22 + 4 + 1 unequal charges on the sphere S² with the logarithmic repulsion −ln r

27 classical particles lie on the unit sphere in ℝ³: 22 of kind A with charge q = 1, 4 of kind B with charge q = 3 and 1 of kind C with charge q = 6. A pair at chord distance r has the energy qq′ times −ln r. Enclose the lowest total energy E₀.

Bounds are rounded outwards (lower ones down, upper ones up). Unless stated otherwise, gaps come from the printed bounds, and shares of the gap are rounded so that they add up.

With t = x·y = 1 − r²/2, two unit charges have f(t) = −½ ln(2 − 2t). The zonal polynomials of S² are P₁ = t, P₂ = (3t² − 1)/2, P₃ = (5t³ − 3t)/2, P₄ = (35t⁴ − 30t² + 3)/8, … By the addition theorem, Σ_ij z_i z_j P_k(t_ij) ≥ 0 for any weights z.

First take z = q. Then any h = Σ c_k P_k ≤ f with c₁, c₂, … ≥ 0 gives E₀ ≥ [1600c₀ − 94h(1)]/2, as Σq = 40 and Σq² = 94. That is the Delsarte–Yudin problem for M = 800/47 ≈ 17.021 equal particles. If their low multipoles vanished, a particle's partners would have Σ t^j = M⟨t^j⟩ − 1, with the uniform average ⟨t^j⟩, that is −1, 4.6738, −1, 2.4043, −1, 1.4316, … The best h of degree m touches f at the nodes t of their Gauss or Radau rule, with weights w, and proves 47 Σ w f. The table uses the unrounded t and w.
m | t (w) | f(t) | lower bound
1 | −0.062 (16.02) | −0.3768 | −283.8
2 | −1 (3.95), 0.245 (12.07) | −0.6931, −0.2063 | −245.8
3 | −0.613 (7.8), 0.460 (8.23) | −0.5858, −0.03858 | −229.6
4 | −1 (1.68), −0.365 (7.85), 0.548 (6.49) | −0.6931, −0.5023, 0.04993 | −224.98
5 | −0.814 (3.92), −0.154 (6.69), 0.595 (5.42) | −0.6444, −0.4184, 0.1051 | −223.37
6 | −1 (0.54), −0.740 (3.93), −0.114 (6.28), 0.600 (5.27) | −0.6931, −0.6236, −0.4007, 0.1122 | −223.24

A single h touches f at the same t for all pairs, whatever their charges. Instead give pairs of the kinds a and b their own h_ab = c_ab + Σ G_k[a, b] P_k ≤ f. If the matrices G_k are positive semidefinite, each multipole term T_k = ½ Σ_ij q_i q_j G_k[a_i, a_j] P_k(t_ij) is nonnegative, and E is a constant plus Σ_pairs qq′(f − h_ab) + Σ T_k. A certificate of degree 3, checked in interval arithmetic, is
h_AA = −0.24522 + 0.6426 P₁ + 0.2507 P₂ + 0.1085 P₃
h_AB = −0.24725 + 0.6198 P₁ + 0.2253 P₂ + 0.0792 P₃
h_AC = −0.25643 + 0.5844 P₁ + 0.1866 P₂ + 0.0498 P₃
h_BB = −0.2522 + 0.598 P₁ + 0.2027 P₂ + 0.0582 P₃
h_BC = −0.26378 + 0.5638 P₁ + 0.1678 P₂ + 0.0365 P₃
The lone C has no pair of its own, and G_k[C, C] = 0.5316, 0.139, 0.023. The G_k pass an exact positivity test, with determinants 4.1×10⁻⁹, 3.5×10⁻⁹, 3.6×10⁻⁹. The constant is qq′c_ab for each pair, less ½q² Σ_k G_k[a, a] for each particle:
E₀ ≥ 231 × (−0.24522) + 264 × (−0.24725) + 132 × (−0.25643) + 54 × (−0.2522) + 72 × (−0.26378) − 11 × 1.0018 − 18 × 0.8589 − 18 × 0.6936 = −227.34434.

Semidefinite programs give the best certificates. The middle columns are the dual optimum's nearest shell with at least 0.05 partners, as t (partners), and are uncertified.
degree | A around A | A around B | A around C | B around B | B around C | lower bound | seconds
1 | 0.01 (21) | −0.044 (22) | −0.136 (22) | −0.1 (3) | −0.197 (4) | −283.0 | 0.05
2 | 0.342 (16.58) | 0.267 (16.14) | 0.131 (14.26) | 0.186 (2.08) | 0.038 (4) | −244.5 | 0.08
3 | 0.579 (11.62) | 0.481 (9.36) | 0.286 (12.6) | 0.375 (2.51) | 0.171 (2.14) | −227.33 | 0.1
6 | 0.786 (5.69) | 0.621 (6.18) | 0.438 (7.68) | 0.455 (1.67) | 0.235 (2.23) | −218.08 | 0.2
9 | 0.823 (3.81) | 0.669 (6) | 0.472 (8.14) | 0.477 (1.05) | 0.252 (0.99) | −217.125 | 0.4
15 | 0.824 (3.56) | 0.674 (6.36) | 0.481 (8.51) | 0.487 (0.75) | 0.268 (0.41) | −217.0792 | 0.9
24 | 0.824 (3.35) | 0.673 (7.07) | 0.481 (8.82) | 0.487 (0.31) | 0.267 (0.19) | −217.0781 | 1.7

The best of 800 numerical descents (point group C1) has its nearest pairs in these ranges (up to four in a row).
pairs | t (partners) | energy of all such pairs
A around A | 0.86 to 0.78 (3.55), 0.71 to 0.66 (0.27), 0.57 to 0.29 (4.18), 0.18 to −1 (13) | −52.3956
A around B | 0.72 to 0.64 (6), 0.58 (0.25), 0.45 (0.25), 0.32 to 0.07 (5.5) | −67.4164
A around C | 0.5 to 0.44 (6), 0.05 to −0.06 (7), −0.37 to −0.5 (5), −0.77 to −0.87 (3) | −47.1097
B around B | 0.46 (0.5), −0.03 to −0.07 (1.5), −0.59 (0.5), −0.88 (0.5) | −21.5136
B around C | 0.28 to 0.26 (2), −0.68 (2) | −28.5754
So −217.0781 ≤ E₀ ≤ −217.0107. Relative to the correlation energy (the 71.57 saved over random positions), the gap is 8.7% with a single h of degree 6, and with matrices 92% at degree 1, 38% at 2, 14% at 3, 1.5% at 6, 0.16% at 9, 0.096% at 15 and 0.094% at 24.

From unrounded values, the last gap comes from f − h on AA pairs (34%), f − h on AB pairs (16%), T₈ (12%), T₆ (6%) and other terms, each no larger (32% in all). In the degree-24 certificate, the top eigenvectors of G₁, G₂, …, times the charges, weight a C 5.23, 3.85, 2.15, 0.49, −0.79, −1.42, −1.26 times as much as an A, against the charge ratio 6.